Certifying the spin gap of a Möbius ladder with 6 rungs in the Hubbard model

The 12 sites have one orbital each, and the 18 bonds are 1–2–…–12, 1–7, 1–12, 2–8, 3–9, 4–10, 5–11 and 6–12. The Hamiltonian is H = −t Σ hᵢⱼ + U Σ nᵢ↑nᵢ↓, where hᵢⱼ = Σσ (c†ᵢσ cⱼσ + h.c.) hops along a bond. Here t = −1 and U = 4, so energies are in units of |t|.

For 10 electrons in this finite lattice model, E(S) is the lowest energy with total spin S. Which spin lies lowest, and by how much?

Bounds are rounded outwards (lower ones down, upper ones up). Gaps and ratios come from the rounded numbers.

The one-electron levels are −2.732 (twice), −1 (three times), 0 (twice), 0.732 (twice), 2 (twice) and 3, so 10 free electrons close a shell below a gap of 1.000. The table has the first four of the six possible spins.

S | multiplets | free electrons | E(S) ≤ (Lanczos vector)
0 | 169,884 | −16.93 | −10.998
1 | 283,140 | −15.93 | −10.400
2 | 141,570 | −14.93 | −10.062
3 | 30,030 | −13.20 | −9.161

The trial states suggest Δ = E(1) − E(0) ≈ 0.598, but a positive lower bound on Δ needs a lower bound on E(1) above −10.998. We minimize ⟨H⟩ over moments for which ⟨A†B⟩ is a positive semidefinite matrix, and verify the dual solution in interval arithmetic. The sector enters as ⟨A†Z⟩ = 0 for Z = Σnᵢ − 10 and the total Sᶻ − S and S⁺, which annihilate a multiplet's top state. Moments are averaged over the 24 permutations of the sites that preserve H. Rung 0 draws A and B from 1, cᵢσ, nᵢ, nᵢ↑nᵢ↓, cᵢ↑cᵢ↓ and the spins Sᵢ, and each later rung adds a family, all together with adjoints, spin-rotated images and i ↔ j.

rung | added | moments | seconds | E(0) ≥ | E(1) ≥ | Δ ≥ | Δ ≤
0 | – | 38 and 63 | 0.2 | −16.929 | −15.929 | −4.931 | 6.529
1 | nᵢ↓cᵢ↑ on the 12 sites | 50 and 87 | 0.2 | −12.693 | −12.424 | −1.426 | 2.293
2 | Sᶻᵢcⱼ↑ + S⁻ᵢcⱼ↓ on the 18 bonds | 113 and 217 | 0.5 | −11.859 | −11.545 | −0.547 | 1.459
3 | Sᶻᵢcₖ↑ + S⁻ᵢcₖ↓ on the 24 pairs i, k two bonds apart | 263 and 543 | 2.7 | −11.620 | −11.349 | −0.351 | 1.220
4 | c†c and cc on all 66 pairs (the D, Q and G conditions) | 510 and 1176 | 24 | −11.528 | −11.134 | −0.136 | 1.128
5 | c†ⱼ↓cᵢ↑cᵢ↓ on the 18 bonds | 643 and 1455 | 28 | −11.499 | −11.107 | −0.109 | 1.099
6 | nᵢcⱼ↑ on the 18 bonds | 820 and 1812 | 40 | −11.481 | −11.094 | −0.096 | 1.081

No rung proves Δ > 0: the last leaves 0.694 between the bounds on E(1), which is 1.2 times the expected gap. The differences of each rung's two lower bounds, 0.269, 0.314, 0.271, 0.394, 0.392 and 0.387 from rung 1 on, are only estimates. At rung 6, a rotation-invariant mixture with only ⟨S²⟩ ≥ 2 has 820 moments and gives E(1) ≥ −11.446, a loss of 0.352. Keeping Sᶻ = 1 but dropping the condition on S⁺ gives −11.097, a loss of 0.003.

Some uncertified moments at rung 6, beside the symmetry-averaged trial states', are:

moment | S = 0, optimum | S = 0, trial | S = 1, optimum | S = 1, trial
⟨Sᶻ₁⟩ | 0.000 | 0.000 | 0.083 | 0.083
⟨h₁₂⟩ | −0.817 | −0.807 | −0.818 | −0.826
⟨h₁₇⟩ | −0.799 | −0.857 | −0.658 | −0.655
electrons per orbital at −2.732 | 1.873 | 1.889 | 1.848 | 1.879
electrons per orbital at −1.000 | 1.692 | 1.766 | 1.492 | 1.498
electrons per orbital at 0.000 | 0.332 | 0.194 | 0.595 | 0.531
electrons per orbital at 0.732 | 0.152 | 0.133 | 0.208 | 0.206

For other values of U the first rungs give these lower bounds on Δ.

U | E(0) ≤ | E(1) ≤ | difference | rung 1 | rung 2 | rung 3 | rung 4 | rung 5 | rung 6
−8 | −44.958 | −40.138 | 4.820 | 1.954 | 2.137 | 2.318 | 3.185 | 3.366 | 3.532
−2 | −21.806 | −20.583 | 1.223 | 0.084 | 0.180 | 0.314 | 0.875 | 0.904 | 0.924
1 | −15.007 | −14.095 | 0.912 | 0.332 | 0.534 | 0.600 | 0.828 | 0.831 | 0.833
2 | −13.396 | −12.585 | 0.811 | −0.323 | 0.122 | 0.232 | 0.531 | 0.542 | 0.547
8 | −8.477 | −8.132 | 0.345 | −2.601 | −1.217 | −0.927 | −0.855 | −0.821 | −0.745
16 | −6.741 | −6.544 | 0.197 | −3.279 | −1.538 | −1.216 | −1.155 | −1.134 | −0.969